Free energy of the Ising ferromagnet on the trellis lattice with two types of bond

The infinite trellis lattice has sites A and B in each cell (x,y). With a bare letter meaning cell 0, the bonds of type 1 are the translates of A–A(1,0), A–B, A–B(−1,0) and B–B(1,0); those of type 2 are the translates of A–B(0,−1). Each site has a spin + or −, and δᵢⱼ is 1 for equal spins and 0 otherwise. The Boltzmann weight has a factor (3/2)^δᵢⱼ for each bond of type 1 and 3^δᵢⱼ for each bond of type 2. Up to a shift of the energy's zero, that is H = −ΣJσᵢσⱼ with βJ₁ = 0.203 and βJ₂ = 0.549. Z sums these weights on a box of N sites with free boundaries. Bound p = lim (ln Z)/N, which is −βf per site.

Bounds are rounded outwards (lower ones down, upper ones up). Gaps and percentages come from the printed numbers, unless stated otherwise.

Give the states +, − independent probabilities (8/9, 1/9) on every site. By Gibbs–Bogoliubov, p is at least any state's entropy plus its mean log weight, here 0.3488 + (130/81) ln(3/2) + (65/162) ln 3, so p ≥ 1.4403.

Order the sites by y, then x, then letter, and write the weight as a product of one factor W per site, which depends on that site and on a few earlier ones, its shield. Summing over the last site turns its W into a number R(shield), and so on backwards, so each site multiplies Z by between min R and max R. Moving a positive factor from some sites in one W to their translates in another leaves p unchanged, and can make R more even. Each site is numbered 0, and its shield 1, 2, … is the first k of its list, but always includes those before the semicolon, with which it interacts.
A: B(−1,0), A(−1,0), B(0,−1); B(1,−1), B(2,−1), B(3,−1), B(−2,0), B(4,−1), B(−3,0), B(5,−1), B(−4,0), B(6,−1)
B: A, B(−1,0); B(1,−1), B(2,−1), B(3,−1), B(−2,0), B(4,−1), B(−3,0), B(5,−1), B(−4,0), B(6,−1), B(−5,0)
Shield states are listed up to reversing all spins.

With nothing moved, only the sites that interact with site 0 matter.
A: W = (3/2)^(δ₀₁ + δ₀₂) · 3^δ₀₃, so R(+++) = 27/4 + 1 = 31/4, R(++−) = 9/4 + 3 = 21/4, R(+−+) = R(+−−) = 9/2 + 3/2 = 6.
B: W = (3/2)^(δ₀₁ + δ₀₂), so R(++) = 9/4 + 1 = 13/4, R(+−) = 2×3/2 = 3.
Hence 21/4 × 3 ≤ e^(2p) ≤ 31/4 × 13/4, and 1.378 ≤ p ≤ 1.614.

At k = 2, move factors from 1,2 of B to 0,1 of A.
A: W = (3/2)^(δ₀₁ + δ₀₂) · 3^δ₀₃ · (11/10)^δ₀₁, so R(+++) = 297/40 + 1 = 337/40, R(++−) = 99/40 + 3 = 219/40, R(+−+) = 99/20 + 3/2 = 129/20, R(+−−) = 33/20 + 9/2 = 123/20.
B: W = (3/2)^(δ₀₁ + δ₀₂) · (10/11)^δ₁₂, so R(++) = 45/22 + 10/11 = 65/22, R(+−) = 2×3/2 = 3.
Hence 219/40 × 65/22 ≤ e^(2p) ≤ 337/40 × 3, and 1.391 ≤ p ≤ 1.615.

At k = 3, move factors from 1,2 of A to 0,1 of B; 1,3 of A to 0,3 of B and 1,2 of B to 0,1 of A.
A: W = (3/2)^(δ₀₁ + δ₀₂) · 3^δ₀₃ · (11/12)^δ₁₂ · (4/5)^δ₁₃ · (16/15)^δ₀₁, so R(+++) = 132/25 + 11/15 = 451/75, R(++−) = 11/5 + 11/4 = 99/20, R(+−+) = 96/25 + 6/5 = 126/25, R(+−−) = 8/5 + 9/2 = 61/10.
B: W = (3/2)^(δ₀₁ + δ₀₂) · (12/11)^δ₀₁ · (5/4)^δ₀₃ · (15/16)^δ₁₂, so R(+++) = 2025/704 + 15/16 = 2685/704, R(++−) = 405/176 + 75/64 = 2445/704, R(+−+) = 45/22 + 3/2 = 39/11, R(+−−) = 18/11 + 15/8 = 309/88.
Hence 99/20 × 2445/704 ≤ e^(2p) ≤ 61/10 × 2685/704, and 1.422 ≤ p ≤ 1.574.

At k = 4, move factors from 2,3 of A to 0,4 of A; 1,2 of A to 0,1 of B; 1,3 of A to 0,3 of B; 3,4 of A to 2,0 of B; 1,2 of B to 0,1 of A and 2,3 of B to 0,4 of B.
A: W = (3/2)^(δ₀₁ + δ₀₂) · 3^δ₀₃ · (17/14)^(δ₀₄ − δ₂₃) · (18/19)^δ₁₂ · (11/14)^δ₁₃ · (12/13)^δ₃₄ · (19/17)^δ₀₁, so R(++++) = 5.1836 + 0.5658 ≈ 5.749, R(+++−) = 4.625 + 0.744 = 5.369, R(++−+) = 5.735, R(++−−) = 5.385, R(+−++) = 5.517, R(+−+−) = 5.383, R(+−−+) = 5.382, R(+−−−) = 5.428.
B: W = (3/2)^(δ₀₁ + δ₀₂) · (19/18)^δ₀₁ · (14/11)^δ₀₃ · (13/12)^δ₀₂ · (17/19)^δ₁₂ · (16/15)^(δ₀₄ − δ₂₃), so R(++++) = 3.769, R(+++−) = 3.642, R(++−+) = 3.594, R(++−−) = 2.302 + 1.215 = 3.517, R(+−++) = 2.149 + 1.625 = 3.774, R(+−+−) = 3.748, R(+−−+) = 3.522, R(+−−−) = 3.553.
Hence, rounding outwards, 5.368 × 3.516 ≤ e^(2p) ≤ 5.750 × 3.775, and 1.468 ≤ p ≤ 1.539.

Next, arbitrary moved factors are optimized for each side separately, the lower one by a local search. The upper bound is then the Markov entropy decomposition, which replaces the entropy per site by that of a site given its shield. Gaps are relative to Δ = p − 1.3733, the gain over uniformly random states, which is 0.132 at the midpoint of the best bounds.
k | shield states | p ≥ | p ≤ | gap/Δ | time
2 | 6 | 1.466 | 1.568 | 77% | 0.1 s
3 | 8 | 1.472 | 1.558 | 65% | 0.1 s
4 | 16 | 1.490 | 1.520 | 23% | 0.1 s
5 | 32 | 1.496 | 1.514 | 14% | 0.2 s
6 | 64 | 1.5003 | 1.5098 | 7.2% | 0.3 s
8 | 256 | 1.5032 | 1.5070 | 2.9% | 0.6 s
10 | 1,024 | 1.5042 | 1.5060 | 1.4% | 5 s
12 | 4,096 | 1.50476 | 1.50555 | 0.60% | 22 s

Adding B(1,−1) for A and B(2,−1) for B at k = 4 divides the gap by 2.9, while adding B(1,−1) for B at k = 3 removes 16% of it. The Bethe approximation, 1.4860, lies 14% of Δ below the best lower bound. At k = 8, the upper bound is 1.614 with nothing moved, no better with one-site factors, 1.5089 with pairs, no better with triples, 1.5071 with four-site factors and 1.5070 with all. Leaving one site that doesn't interact with site 0 out of a k = 8 shield raises the unrounded upper bound by these shares of Δ: for A, B(1,−1) 27%, B(2,−1) 7.1%, B(3,−1) 1.5%, B(−2,0) 0.69%, B(4,−1) 0.31%; for B, B(1,−1) 30%, B(2,−1) 10%, B(3,−1) 4.3%, B(−2,0) 4.8%, B(4,−1) 1.8%, B(−3,0) 0.65%.

The local distribution that attains the k = 12 upper bound has, uncertified, ⟨δᵢⱼ⟩ = 0.674 on type 1 and ⟨δᵢⱼ⟩ = 0.780 on type 2, against 0.802 and 0.802 in the product state. With the weight 3^(δᵢⱼ) changed to w^(δᵢⱼ), w = 30/11 gives p ≤ 1.46883 and w = 33/10 gives p ≤ 1.54318. As p is convex in ln w, with slope (1/2)⟨δᵢⱼ⟩ on type 2, chords to p ≥ 1.50476 prove 0.753 ≤ ⟨δᵢⱼ⟩ ≤ 0.807, averaged over bonds of type 2.